The equation of state of the t–Jz model on a chain with four-rings and four sites per cell

Spin-½ electrons move on an infinite one-dimensional lattice with sites A, B, C and D in each cell, and the operators c are projected so that no site is doubly occupied. Each cell's bonds, with the far end's cell offset in brackets, are of three types:
  α: A–D
  β: B–D, C–D
  γ: A–D(1), D–A(1)
Coordination numbers are 3 for A, 1 for B and C, and 5 for D.

  H = Σ_bonds [−t T_ij + Jz(Sᶻ_i Sᶻ_j − (1/4) n_i n_j)],

with T_ij = Σ_σ (c†_iσ c_jσ + h.c.), n_i = n_i↑ + n_i↓ and S_i the spin at i. Here t = 1 and Jz = 0.2. Let e(n) be the ground-state energy per site at n electrons per site. What do bounds on it prove about the chemical potential, the charge gap at n = 1/4 and phase separation?

Bounds are rounded outwards (lower ones down, upper ones up), and the lines' intercepts down. Percentages come from the printed numbers.

Lower bounds come from Anderson's argument. In a symmetry-averaged state equivalent terms have equal means, so one cell of H − μ Σ n_i has the same mean as any cluster operator h with the same total coefficient for each type of term. That mean is at least the lowest level of h over all particle numbers. The equivalent sites are B ~ C. The coefficients are optimized on the sites D0 A1 B1 D1 D2, and then on D0 A1 D1 A2 B2 C2 D2 A3 D3 D4, there with T_ij and S_i·S_j allowed on further pairs, in 14 s a point. Sites are named by position, so B1 is site B of cell 1. Upper bounds are from matrix-product states of bond dimension up to 56. The gap between the two is given relative to the energy that the upper bound gains over uncorrelated sites, filled at random.

At n = 1/4, with sites numbered from 1 as listed, the coefficients on five sites, at μ = −1.91, round to
  h = −T_24 − 2 T_34 − 2(T_12 + T_25)/2 + 0.2 Sᶻ_2 Sᶻ_4 + 0.4 Sᶻ_3 Sᶻ_4 + 0.4(Sᶻ_1 Sᶻ_2 + Sᶻ_2 Sᶻ_5)/2 − 0.05 n_2 n_4 − 0.1 n_3 n_4 − 0.1(n_1 n_2 + n_2 n_5)/2 + 1.91 n_2 + 3.82 n_3 + 0.66(n_1 + n_5)/2 + 1.25 n_4.
With 0, 1, 2, … electrons the lowest levels are about 0.00, −0.772, −0.770, −0.27, 2.36, 7.14. The proved minimum gives e ≥ [−0.7725 − 1.91]/4 ≥ −0.6707. A separate certificate, not shown, has less rounded coefficients, and its own minimum over all particle numbers gives −0.6702.

The table's other lower bounds, including all those on 10 sites, come from separate certificates that are not shown. Unless stated otherwise, what follows uses the better lower bound in each row. Each certificate holds at every density, as a line of slope μ below e(n).
n | lower bound, 5 sites | lower bound, 10 sites | upper bound | uncorrelated sites | gap | the better bound's line
1/8 | −0.4147 | −0.3794 | −0.3593 | −0.0010 | 5.6% | −0.0574 − 2.576n
1/4 | −0.6702 | −0.5919 | −0.5603 | −0.0039 | 5.7% | −0.3234 − 1.074n
3/8 | −0.8369 | −0.6604 | −0.6232 | −0.0088 | 6.1% | −0.5682 − 0.246n
1/2 | −0.9051 | −0.6680 | −0.6464 | −0.0156 | 3.4% | −0.726 + 0.116n
5/8 | −0.8513 | −0.6460 | −0.6119 | −0.0244 | 5.8% | −0.7779 + 0.211n
3/4 | −0.7014 | −0.6016 | −0.5751 | −0.0352 | 4.9% | −1.1604 + 0.745n
7/8 | −0.4806 | −0.4181 | −0.3956 | −0.0479 | 6.5% | −2.1909 + 2.026n
Exactly, e(0) = 0.

Since e is convex, its slopes on either side of n lie between those of any chords to a lower and a higher density. The best chords give:
  n = 1/8: μ ≥ (−0.3794 − 0)/0.125 ≥ −3.04 and μ ≤ (−0.5603 + 0.3794)/0.125 ≤ −1.44
  n = 1/4: μ ≥ (−0.5919 + 0.3593)/0.125 ≥ −1.87 and μ ≤ (−0.6232 + 0.5919)/0.125 ≤ −0.25
  n = 3/8: μ ≥ (−0.6604 + 0.5603)/0.125 ≥ −0.81 and μ ≤ (−0.6464 + 0.6604)/0.125 ≤ 0.12
  n = 1/2: μ ≥ (−0.6680 + 0.6232)/0.125 ≥ −0.36 and μ ≤ (−0.5751 + 0.6680)/0.25 ≤ 0.38
  n = 5/8: μ ≥ (−0.6460 + 0.6464)/0.125 ≥ 0.00 and μ ≤ (−0.5751 + 0.6460)/0.125 ≤ 0.57
  n = 3/4: μ ≥ (−0.6016 + 0.6464)/0.25 ≥ 0.17 and μ ≤ (−0.3956 + 0.6016)/0.125 ≤ 1.65
  n = 7/8: μ ≥ (−0.4181 + 0.5751)/0.125 ≥ 1.25
The charge gap at n = 1/4, the jump of the slope, is at most −0.25 + 1.87 = 1.62. Chords cannot show that it is positive.

If two densities coexist, e is linear between them. That rules out these pairs, and any that enclose them:
  0 and 1/4: mixed with weights 1/2 and 1/2, they have energy at least −0.2960, but e(1/8) ≤ −0.3593;
  1/8 and 3/8: mixed with weights 1/2 and 1/2, they have energy at least −0.5199, but e(1/4) ≤ −0.5603;
  1/4 and 5/8: mixed with weights 1/3 and 2/3, they have energy at least −0.6280, but e(1/2) ≤ −0.6464;
  3/8 and 3/4: mixed with weights 2/3 and 1/3, they have energy at least −0.6408, but e(1/2) ≤ −0.6464;
  5/8 and 7/8: mixed with weights 1/2 and 1/2, they have energy at least −0.5321, but e(3/4) ≤ −0.5751.

At a given μ the density minimizes e − μn. A line a + sn and a trial value Φ of e − μn then require a + (s − μ)n ≤ Φ.
  At μ = −1.5 the state with n = 1/4 reaches −0.1853, so n ≥ (−0.1853 + 0.0574)/(−2.576 + 1.5) ≥ 0.11 and n ≤ (−0.1853 + 0.5682)/(−0.246 + 1.5) ≤ 0.31.
  At μ = −0.5 the state with n = 3/8 reaches −0.4357, so n ≥ (−0.4357 + 0.3234)/(−1.074 + 0.5) ≥ 0.19 and n ≤ (−0.4357 + 0.7260)/(0.116 + 0.5) ≤ 0.48.
  At μ = 0 the state with n = 1/2 reaches −0.6464, so n ≥ (−0.6464 + 0.5682)/(−0.246) ≥ 0.31 and n ≤ (−0.6464 + 0.7779)/0.211 ≤ 0.63.
  At μ = 1 the state with n = 3/4 reaches −1.3251, so n ≥ (−1.3251 + 0.7779)/(0.211 − 1) ≥ 0.69 and n ≤ (−1.3251 + 2.1909)/(2.026 − 1) ≤ 0.85.